Two electrons on a sphere, between two solvable couplings

Two electrons on the surface of a sphere in ℝ³ have H = −½(∇₁² + ∇₂²) + V, with V = 3/r along the chord r, for unit radius. For a radius of 3 bohr the energy is E/9 hartree. E is the lowest level of symmetry ³Dᵉ, whose states are functions of r times x₁y₁ − x₂y₂.

Bounds are rounded outwards (lower ones down, upper ones up), and λ's fraction of the way between the solvable couplings is rounded down. Relative errors come from the printed numbers.

Write the state as f(r) times the free state with orbital momenta 0 and 2. On f, H = 3 + K + V, and means ⟨…⟩ have the weight r³(4 − r²) on [0, 2]. Here Krᵏ = ¼k(k + 6) rᵏ − k(k + 2) rᵏ⁻². With V = λ/r and ε = E − 3, f = Σcₖrᵏ needs k(k + 2)cₖ = λcₖ₋₁ + [¼(k − 2)(k + 4) − ε]cₖ₋₂, with c₀ = 1.

To end at degree 1 the series needs ε = 7/4, and then c₁ = (1/3)λ and c₂ = −7/32 + (1/24)λ². The largest zero of c₂, λ² = 21/4, λ ≈ 2.291288, gives the nodeless ground state f ≈ 1 + 0.7638r.

To end at degree 2 the series needs ε = 4, and then c₁ = (1/3)λ, c₂ = −1/2 + (1/24)λ² and c₃ = −(1/12)λ + (1/360)λ³. The largest zero of c₃, λ² = 30, λ ≈ 5.477226, gives likewise f ≈ 1 + 1.826r + 0.7500r².

ε(λ) is concave, being a minimum of linear functions, and λ = 3 lies at least 0.22245 of the way from 2.291288 to 5.477226, so ε ≥ 7/4 + 0.22245 × 9/4 ≥ 2.250. The two exact states, used as trial states, give the tangents 7/4 + 0.708712 × 0.733892 ≤ 2.2702 and 4 − 2.477226 × 0.683799 ≤ 2.3061, whose slopes are their means of 1/r.

At λ = 3 itself, take ε = 2.09, the best from a scan, and stop at degree 2, working with exact coefficients and rounding only for display:
f ≈ 1 + r + 0.11375r²
(K + V − 2.09)f ≈ 0.001250r + 0.2173r².
Both are positive, so Barta gives ε ≥ 2.09.
With 3 and degree 1:
f ≈ 1 + r
(K + V − 3)f ≈ −1.250r.
Their signs differ everywhere, so the mean energy is lower and ε ≤ 3.

⟨Krᵏ⟩ = 0 and ⟨r⟩ = 48/35 give ⟨r²⟩ = 2, ⟨r³⟩ = 64/21 and ⟨r⁴⟩ = 24/5. So Barta's unrounded f has ⟨f²⟩ ≈ 6.9533, mean 2.09 + 0.175446 and variance 0.002042. The second level is 4 at λ = 0, and it rises with λ, so Temple subtracts 0.002042/(4 − 2.265446).

Against the estimate ε ≈ 2.26499309 from 14 powers:
method | ε | relative error
chord | ≥ 2.250 | 0.66%
series of degree 2 | ≥ 2.09 | 7.7%
Temple | ≥ 2.26426 | 0.032%
better tangent | ≤ 2.2702 | 0.23%
series of degree 1 | ≤ 3 | 32%
mean of Barta's f | ≤ 2.26545 | 0.020%
Hence 5.26426 ≤ E ≤ 5.26545.